Magnetization steps of spins 1/2 on a hexagonal prism

All 12 sites have spin s = 1/2. H = Σ J Sᵢ·Sⱼ over 18 bonds:
J = 1 on the path 1–2–…–6, the path 7–8–…–12, 1–6, 1–7, 2–8, 3–9, 4–10, 5–11, 6–12, 7–12
Bound the lowest energy E(S) of each total spin. With M the total Sᶻ, which M are provably the ground state's in H − hM?

Bounds on E(S) are rounded outwards (lower ones down, upper ones up). Gaps, steps and percentages come from the printed numbers.

The polarized state has E(6) = 18×0.25 = 4.5. A magnon Σ uᵢS⁻ᵢ lowers this by ε if εuᵢ = Σⱼ J sⱼ(uᵢ − uⱼ). Here Σⱼ J sⱼ is 1.5 on every site, which leads to ε(ε − 1/2)²(ε − 1)(ε − 3/2)⁴(ε − 2)(ε − 5/2)²(ε − 3) = 0. The largest ε is 3. Magnons are bosons whose hard cores and SᶻSᶻ repulsion (J > 0) only raise the energy, so E(6 − k) ≥ 4.5 − 3k, and ε is the saturation field. A mode with this ε has u = 1 on {1,3,5,8,10,12} and −1 on {2,4,6,7,9,11}.

For S = 2, split H − 2M into solvable pieces and their symmetry images, whose minima add up to a lower bound. S(A) sums the spins on the sites A, and a ⊗ b → c gives the sizes of two spins and of their sum. M′ is a piece's own M:
  0.5 S₁·S₂ − 0.5M′ is least at 1/2 ⊗ 1/2 → 0: 0.5×(−0.75) − 0.5×0 = −0.375 [12 images]
  0.5 S(1,8)·S(2,7) − 0.5M′ is least at 1 ⊗ 1 → 0: 0.5×(−2) − 0.5×0 = −1 [6 images]
Bonds in several pieces get their full J: 2×0.5 = 1 on 1–2, 1–7 (and bonds equivalent by symmetry). The pieces' fields total 4×0.5 = 2 on every site. The sum is −12×0.375 − 6×1 = −10.5, so at M = S, E(S) ≥ −10.5 + 2S.

A moment bound minimizes ⟨H⟩ requiring only ⟨O†O⟩ ≥ 0 for spin polynomials O of a given degree (at degree 3, scalars and vectors on connected sites), and that S² acts as S(S+1) in the moments used. From degree 2 it also uses two facts about a sector's lowest state: ⟨[H, Sᵢ·Sⱼ×Sₖ]⟩ = 0, and ⟨[O, [H, O]]⟩ ≥ 0 for O = Σ c Sᵢ·Sⱼ. At S = 2 the sizes are 7 (<0.1 s), 97 (0.1 s) and 322 (0.4 s) moments. Certified bounds on E(S), with the pieces retuned for each S:
S | multiplets | magnons ≥ | pieces ≥ | degree 1 ≥ | degree 2 ≥ | degree 3 ≥ | trial ≤
5 | 11 | 1.500 | 1.500 | −6.001 | 1.499 | 1.499 | 1.500
4 | 54 | −1.500 | −1.500 | −8.501 | −1.294 | −1.241 | −1.220
3 | 154 | −4.500 | −4.500 | −10.501 | −3.619 | −3.522 | −3.478
2 | 275 | −7.500 | −6.500 | −12.001 | −5.348 | −5.281 | −5.223
1 | 297 | −10.500 | −7.500 | −13.001 | −6.497 | −6.449 | −6.386
0 | 132 | −13.500 | −7.500 | −13.501 | −7.042 | −7.018 | −7.013

Relative to the spectrum's width, about 4.5 + 7.013 = 11.513, the worst gaps to the trial energies are 56% for magnons (at S = 0), 11% for pieces (at S = 2), 65% for degree 1 (at S = 5), 1.2% for degree 2 (at S = 3) and 0.55% for degree 3 (at S = 1).

M = S is lowest wherever its trial energy − hS is below the lower bound − hS′ of every other spin S′. That proves these steps below saturation:
  M = 0 between h = 0 and −6.449 + 7.013 = 0.564
  M = 1 between h = −6.386 + 7.018 = 0.632 and −5.281 + 6.386 = 1.105
  M = 2 between h = −5.223 + 6.449 = 1.226 and −3.522 + 5.223 = 1.701
  M = 3 between h = −3.478 + 5.281 = 1.803 and −1.241 + 3.478 = 2.237
  M = 4 between h = −1.22 + 3.522 = 2.302 and 1.5 + 1.22 = 2.72
  M = 5 between h = 1.5 + 1.241 = 2.741 and 4.5 − 1.5 = 3
The widest of these, at M = 0, spans 19% of the saturation field. The graph is bipartite, so Lieb–Mattis gives S = 0 at h = 0 without any numerics.